Local energies for the Ising model in a tilted field on a bow tie

The bonds ⟨ij⟩ are 1–2, 1–3, 2–3, 3–4, 3–5, 4–5. With Pauli matrices, H = Σ J ZᵢZⱼ − Σ h Xᵢ − Σ b Zᵢ. Enclose the lowest eigenvalue E₀ for
  (a) J = −1 on 1–2, 4–5 and 2 elsewhere; h = 4; b = 1
  (b) J = −1; h = 3; b = 1

Bounds are rounded outwards (lower ones down, upper ones up). Percentages come from the rounded numbers as printed.

(a) No off-diagonal element is positive, so by Perron–Frobenius some ground state is nonnegative and has every symmetry. Up to the site permutations (1 4 2 5) and (1 2), the amplitudes (with their weights) are ψ₁ on ↑↑↑↑↑ (1), ψ₂ on ↓↑↑↑↑ (4), ψ₃ on ↑↑↓↑↑ (1), ψ₄ on ↓↓↑↑↑ (2), ψ₅ on ↓↑↓↑↑ (4), ψ₆ on ↓↑↑↓↑ (4), ψ₇ on ↓↓↓↑↑ (2), ψ₈ on ↓↓↑↓↑ (4), ψ₉ on ↓↑↓↓↑ (4), ψ₁₀ on ↓↓↓↓↑ (4), ψ₁₁ on ↓↓↑↓↓ (1), ψ₁₂ on ↓↓↓↓↓ (1). The weight w counts the configurations that share an amplitude. H is symmetric for the squared norm Σ wψ², and ⟨H⟩ = Σ wψ(Hψ)/Σ wψ². On the amplitudes, H acts as
  (Hψ)₁ = ψ₁ − 16ψ₂ − 4ψ₃
  (Hψ)₂ = −4ψ₁ + ψ₂ − 4ψ₄ − 4ψ₅ − 8ψ₆
  (Hψ)₃ = −4ψ₁ − 13ψ₃ − 16ψ₅
  (Hψ)₄ = −8ψ₂ − 3ψ₄ − 4ψ₇ − 8ψ₈
  (Hψ)₅ = −4ψ₂ − 4ψ₃ − 5ψ₅ − 4ψ₇ − 8ψ₉
  (Hψ)₆ = −8ψ₂ + ψ₆ − 8ψ₈ − 4ψ₉
  (Hψ)₇ = −4ψ₄ − 8ψ₅ − ψ₇ − 8ψ₁₀
  (Hψ)₈ = −4ψ₄ − 8ψ₆ − 3ψ₈ − 4ψ₁₀ − 4ψ₁₁
  (Hψ)₉ = −8ψ₅ − 4ψ₆ + 3ψ₉ − 8ψ₁₀
  (Hψ)₁₀ = −4ψ₇ − 4ψ₈ − 8ψ₉ + 7ψ₁₀ − 4ψ₁₂
  (Hψ)₁₁ = −16ψ₈ − 7ψ₁₁ − 4ψ₁₂
  (Hψ)₁₂ = −16ψ₁₀ − 4ψ₁₁ + 11ψ₁₂
The row sums are −19, −19, −33, −23, −25, −19, −21, −23, −17, −13, −27, −9, so E₀ ≥ −33 (Gershgorin).

For any positive ψ, the lowest level is a weighted average of the entry-by-entry ratios Hψ/ψ, as the overlap of ψ with that nonnegative ground state shows. So the least ratio is a lower bound (Barta), while ⟨H⟩ is an upper bound. ψ = (2, 2, 5, 2, 3, 2, 2, 2, 2, 2, 3, 2) gives Hψ = (−50, −42, −121, −46, −67, −38, −50, −50, −42, −26, −61, −22), with ratios of about −25, −21, −24.2, −23, −22.33, −19, −25, −25, −21, −13, −20.33, −11. The least gives E₀ ≥ −25, and ⟨H⟩ = (−100 − 336 − 605 − 184 − 804 − 304 − 200 − 400 − 336 − 208 − 183 − 44)/(4 + 16 + 25 + 8 + 36 + 16 + 8 + 16 + 16 + 16 + 9 + 4) = −1852/87 ≤ −21.2873.

ψ = (6, 5, 16, 5, 8, 4, 5, 5, 4, 3, 6, 3) gives Hψ = (−138, −103, −360, −115, −176, −92, −113, −103, −92, −63, −134, −39), with ratios of about −23, −20.6, −22.5, −23, −22, −23, −22.6, −20.6, −23, −21, −22.33, −13. The least gives E₀ ≥ −23, and ⟨H⟩ = (−828 − 2060 − 5760 − 1150 − 5632 − 1472 − 1130 − 2060 − 1472 − 756 − 804 − 117)/(36 + 100 + 256 + 50 + 256 + 64 + 50 + 100 + 64 + 36 + 36 + 9) ≤ −21.9877.

Hence −23 ≤ E₀ ≤ −21.9877, a gap of 11% of the trial energy's depth below the best unsymmetrized configuration (at −13). Numerically (uncertified) E₀ ≈ −22.0572, so the lower bound has 93% of the slack.

(b) Now
  (Hψ)₁ = −11ψ₁ − 12ψ₂ − 3ψ₃
  (Hψ)₂ = −3ψ₁ − 5ψ₂ − 3ψ₄ − 3ψ₅ − 6ψ₆
  (Hψ)₃ = −3ψ₁ − ψ₃ − 12ψ₅
  (Hψ)₄ = −6ψ₂ − 3ψ₄ − 3ψ₇ − 6ψ₈
  (Hψ)₅ = −3ψ₂ − 3ψ₃ + ψ₅ − 3ψ₇ − 6ψ₉
  (Hψ)₆ = −6ψ₂ + ψ₆ − 6ψ₈ − 3ψ₉
  (Hψ)₇ = −3ψ₄ − 6ψ₅ − ψ₇ − 6ψ₁₀
  (Hψ)₈ = −3ψ₄ − 6ψ₆ + 3ψ₈ − 3ψ₁₀ − 3ψ₁₁
  (Hψ)₉ = −6ψ₅ − 3ψ₆ + 3ψ₉ − 6ψ₁₀
  (Hψ)₁₀ = −3ψ₇ − 3ψ₈ − 6ψ₉ + ψ₁₀ − 3ψ₁₂
  (Hψ)₁₁ = −12ψ₈ + 5ψ₁₁ − 3ψ₁₂
  (Hψ)₁₂ = −12ψ₁₀ − 3ψ₁₁ − ψ₁₂
The row sums are −26, −20, −16, −18, −14, −14, −16, −12, −12, −14, −10, −16, so E₀ ≥ −26.

ψ = (4, 2, 2, 2, 1, 1, 1, 1, 1, 1, 1, 1) gives Hψ = (−74, −37, −26, −27, −20, −20, −19, −15, −12, −14, −10, −16), with ratios −18.5, −18.5, −13, −13.5, −20, −20, −19, −15, −12, −14, −10, −16. The least gives E₀ ≥ −20, and ⟨H⟩ = (−296 − 296 − 52 − 108 − 80 − 80 − 38 − 60 − 48 − 56 − 10 − 16)/(16 + 16 + 4 + 8 + 4 + 4 + 2 + 4 + 4 + 4 + 1 + 1) = −285/17 ≤ −16.7647.

ψ = (13, 6, 5, 4, 3, 3, 3, 2, 2, 2, 2, 2) gives Hψ = (−230, −108, −80, −69, −51, −51, −45, −36, −33, −31, −20, −32), with ratios of about −17.69, −18, −16, −17.25, −17, −17, −15, −18, −16.5, −15.5, −10, −16. The least gives E₀ ≥ −18, and ⟨H⟩ = (−2990 − 2592 − 400 − 552 − 612 − 612 − 270 − 288 − 264 − 248 − 40 − 64)/(169 + 144 + 25 + 32 + 36 + 36 + 18 + 16 + 16 + 16 + 4 + 4) = −2233/129 ≤ −17.3100.

Hence −18 ≤ E₀ ≤ −17.3100, a gap of 11% of the trial energy's depth below the best unsymmetrized configuration (at −11). Numerically E₀ ≈ −17.4142, so the lower bound has 85% of the slack.